Flux 0 or π in the Hubbard model on a chain with triangles and two sites per cell

Spin-½ electrons move on an infinite one-dimensional lattice with sites A and B in each cell. Each cell's bonds, with the far end's cell offset in brackets, are of three types:
  α: A–B
  β: A–B(1), B–A(1)
  γ: B–B(1)
Coordination numbers are 3 for A, and 5 for B.

  H = −Σ_bonds t T_ij + Σ_sites U d_i,

with T_ij = Σ_σ (c†_iσ c_jσ + h.c.), n_i = n_i↑ + n_i↓ and d_i = n_i↑ n_i↓. Here t = 1 and U = 3. In a second model t has the opposite sign on A–B, in every cell. Which has the lower ground-state energy per site e, at n = 1/4, 1/2, 1, 5/4 and 3/2 electrons per site?

Bounds are rounded outwards (lower ones down, upper ones up). Gaps come from the printed numbers.

Only the product of signs around a ring matters. The mean diagonal element of the k-th power of the matrix −t_ij sums closed walks of k steps. For k = 2 to 5 it is 4, −6, 38 and −110 in the first model, and 4, 6, 38 and 110 in the second, so rings of three sites tell them apart.

Lower bounds come from Anderson's argument. In a symmetry-averaged state equivalent terms have equal means, so one cell of H − μ Σ n_i has the same mean as any cluster operator h with the same total coefficient for each type of term. That mean is at least the lowest level of h over all particle numbers. In the second model the symmetries may change signs of c, so within a type a hopping on a reversed bond counts with a minus sign. The coefficients are optimized on the sites B0 A1 B1 B2, and then on A0 B0 A1 B1 A2 B2 A3 B3, there with T_ij and S_i·S_j allowed on further pairs (S_i the spin at i), in 7 s a point. Sites are named by position, so B1 is site B of cell 1. Upper bounds are from matrix-product states of bond dimension up to 56. The gap between the two is given relative to the energy that the upper bound gains over uncorrelated sites, filled at random so as to minimize just the on-site terms.

For the first model at n = 1, with sites numbered from 1 as listed, the coefficients on four sites, at μ = 2.31, round to
  h = −T_23 − 2(T_12 + T_24)/2 − (T_13 + T_34)/2 + 3 d_2 + 1.95(d_1 + d_4)/2 + 1.05 d_3 − 2.31 n_2 − 1.26(n_1 + n_4)/2 − 1.05 n_3.
With 0, 1, 2, … electrons the lowest levels are about 0.00, −3.68, −6.57, −7.08, −7.164, −7.118, −6.49, −5.23, −3.24. The proved minimum gives e ≥ [−7.1636 + 2.31 × 2]/2 ≥ −1.272.

For the second, the coefficients on four sites, at μ = 0.69, round to
  h = T_23 − 2(T_12 + T_24)/2 − (T_13 + T_34)/2 + 3 d_2 + 1.95(d_1 + d_4)/2 + 1.05 d_3 − 0.69 n_2 − 0.69(n_1 + n_4)/2.
The levels are about 0.00, −1.99, −3.25, −3.878, −3.924, −3.84, −3.33, −0.44, 3.24. The proved minimum gives e ≥ [−3.9236 + 0.69 × 2]/2 ≥ −1.272.

The table's other lower bounds, including all those on 8 sites, come from separate certificates that are not shown. Unless stated otherwise, what follows uses the better lower bound in each row.
n | model | lower bound, 4 sites | lower bound, 8 sites | upper bound | uncorrelated sites | gap
1/4 | first | −1.023 | −1.002 | −0.921 | 0 | 8.8%
1/4 | second | −0.586 | −0.573 | −0.532 | 0 | 7.7%
1/2 | first | −1.848 | −1.453 | −1.345 | 0 | 8.0%
1/2 | second | −1.049 | −1.016 | −0.910 | 0 | 12%
1 | first | −1.272 | −1.062 | −0.967 | 0 | 9.8%
1 | second | −1.272 | −1.062 | −0.967 | 0 | 9.8%
5/4 | first | −0.612 | −0.428 | −0.314 | 0.750 | 11%
5/4 | second | −0.991 | −0.633 | −0.540 | 0.750 | 7.2%
3/2 | first | 0.451 | 0.484 | 0.590 | 1.500 | 12%
3/2 | second | −0.348 | 0.047 | 0.155 | 1.500 | 8.0%

The second energy minus the first lies, at
  n = 1/4: between −0.573 + 0.921 = 0.348 and −0.532 + 1.002 = 0.47, so the first model is lower.
  n = 1/2: between −1.016 + 1.345 = 0.329 and −0.910 + 1.453 = 0.543, so the first model is lower.
  n = 1: between −1.062 + 0.967 = −0.095 and −0.967 + 1.062 = 0.095, so these bounds do not decide. The energies are in fact equal: up to signs of c the second model reverses every t, and so does particle–hole conjugation.
  n = 5/4: between −0.633 + 0.314 = −0.319 and −0.540 + 0.428 = −0.112, so the second model is lower.
  n = 3/2: between 0.047 − 0.590 = −0.543 and 0.155 − 0.484 = −0.329, so the second model is lower.
The 4-site bounds already decide n = 1/4, 1/2 and 3/2. By continuity the two energies cross between n = 1/2 and 5/4.